Electron capture from hydrogen (n = 4) into C⁵⁺ (n = 17)

An electron in ℝ³ has H = −½Δ − 6/r_A − 1/r_B in atomic units, with A and B fixed R apart. In ξ = (r_A+r_B)/R and η = (r_B−r_A)/R, the level 18uσ of CH⁶⁺ has axial angular momentum m = 0, 2 nodes in ξ and 15 nodes in η, and 19vσ has one more in η (the names are those of the united atom). How close do their energies E come for 120 ≤ R ≤ 170?

Bounds are rounded outwards (lower ones down, upper ones up). Percentages and the tables' bounds on the gap come from the printed numbers.

A's n = 17 parabolic state with n₁ = 2, n₂ = 14 has E ≈ −0.06228 − 1/R − 51/R² − 2312/R³, and B's n = 4 state with n₂ = 1 has E ≈ −1/32 − 6/R + 36/R² + 432/R³. To order 1/R these uncertified curves meet at 5/(287/9248) = 161, and with all their terms at 136. Their combinations have 14 + 1 = 15 or 16 nodes in η.

With E = −2p²/R², 2r_Ar_B(H−E) is the sum of X = −∂(ξ²−1)∂ + p²(ξ²−1) − 7Rξ on ξ > 1 and Y = −∂(1−η²)∂ + p²(1−η²) − 5Rη on |η| < 1. Both levels use X's third eigenvalue α, with Y's 16th or 17th β. Those never coincide, so 18uσ and 19vσ can't cross. As α + β grows with p and vanishes at a level, the level is above a trial energy exactly when α + β > 0 there. On Laguerre and Legendre series, X and Y are diagonal plus a sum of squares. Dropping the squares beyond a cut gives exact floors under α and β, and zeroing the coefficients beyond it gives ceilings.
At R = 135.07 and p = 25.975, 18uσ has α ≤ −775.83 and β ≤ 775.77, so α + β ≤ −0.06, and 19vσ has α ≥ −775.84 and β ≥ 775.91, so α + β ≥ 0.07. In Y, 674.7(1−η²) − 675.4η crests at η = −0.50 with the value 843.7, 67.9 above 18uσ's β ≈ 775.8, so the electron has to tunnel from B to A.

At 135.07, cuts at N Laguerre and L Legendre terms give:
N | L | 18uσ | 19vσ | apart by at least | time
5 | 32 | [−0.112, −0.073] | [−0.098, −0.068] | overlap | 20 ms
5 | 35 | [−0.0939, −0.0738] | [−0.0907, −0.0712] | overlap | 20 ms
6 | 38 | [−0.0752, −0.0739] | [−0.0742, −0.0732] | overlap | 20 ms
6 | 41 | [−0.07427, −0.07395] | [−0.07413, −0.07388] | overlap | 30 ms
7 | 45 | [−0.0739790, −0.0739747] | [−0.0739561, −0.0739517] | 0.0000186 | 30 ms
8 | 49 | [−0.0739753, −0.0739751] | [−0.0739524, −0.0739522] | 0.0000227 | 30 ms

From 120 to 170 the two trade places. The last column has each one's probability (uncertified) of being on B's side of the crest in Y's potential.
R | 18uσ | 19vσ | gap ≤ | on B
120 | [−0.0793, −0.0792] | [−0.0766, −0.0765] | 0.0028 | 0.99, 0.02
134.8 | [−0.074050, −0.074049] | [−0.073999, −0.073998] | 5.2×10⁻⁵ | 0.94, 0.06
135 | [−0.073993, −0.073992] | [−0.073967, −0.073966] | 2.7×10⁻⁵ | 0.72, 0.28
135.07 | [−0.07397521, −0.07397520] | [−0.07395224, −0.07395223] | 2.30×10⁻⁵ | 0.49, 0.51
135.15 | [−0.073960, −0.073959] | [−0.073933, −0.073932] | 2.8×10⁻⁵ | 0.24, 0.76
135.3 | [−0.073935, −0.073934] | [−0.073890, −0.073889] | 4.6×10⁻⁵ | 0.06, 0.94
170 | [−0.0706, −0.0705] | [−0.0654, −0.0653] | 0.0053 | <0.01, >0.99

A table says nothing between its rows, but the product RE falls as R grows, by the virial theorem. So on a stretch [x, y] the gap is at least (y × 19vσ's floor at y − x × 18uσ's ceiling at x)/y. For instance,
on [159, 170], (159×0.0714 − 170×0.0654)/170 ≥ 0.00138;
on [151, 159], (151×0.0721 − 159×0.0677)/159 ≥ 0.000772;
on [145.7, 151], (145.7×0.0726 − 151×0.0696)/151 ≥ 0.000451;
on [135.086, 135.106], (135.086×0.0739717 − 135.106×0.0739438)/135.106 ≥ 1.69×10⁻⁵;
on [135.067, 135.086], (135.067×0.0739758 − 135.086×0.0739486)/135.086 ≥ 1.67×10⁻⁵;
on [135.048, 135.067], (135.048×0.0739802 − 135.067×0.073953)/135.067 ≥ 1.67×10⁻⁵;
on [120.1, 125.3], (120.1×0.0791 − 125.3×0.0756)/125.3 ≥ 0.000217;
on [120, 120.1], (120×0.0792 − 120.1×0.0766)/120.1 ≥ 0.00253.
39 stretches prove a gap of at least 1.50×10⁻⁵, 59 stretches (2.3 s) prove 2.10×10⁻⁵, and 109 stretches (4.2 s) prove 2.26×10⁻⁵. So the least gap is in [2.26×10⁻⁵, 2.30×10⁻⁵], which fixes it to 1.8%; its top end is 0.074% of hydrogen's n = 4 binding energy.

The slopes of the two series differ by 5/R² − 174/R³ − 8232/R⁴ = 0.000179 at R = 135. With that, Landau–Zener theory (no bound) gives even odds of capture in one passage at the radial speed π(2.30×10⁻⁵)²/(2 ln 2 × 0.000179) = 6.7×10⁻⁶.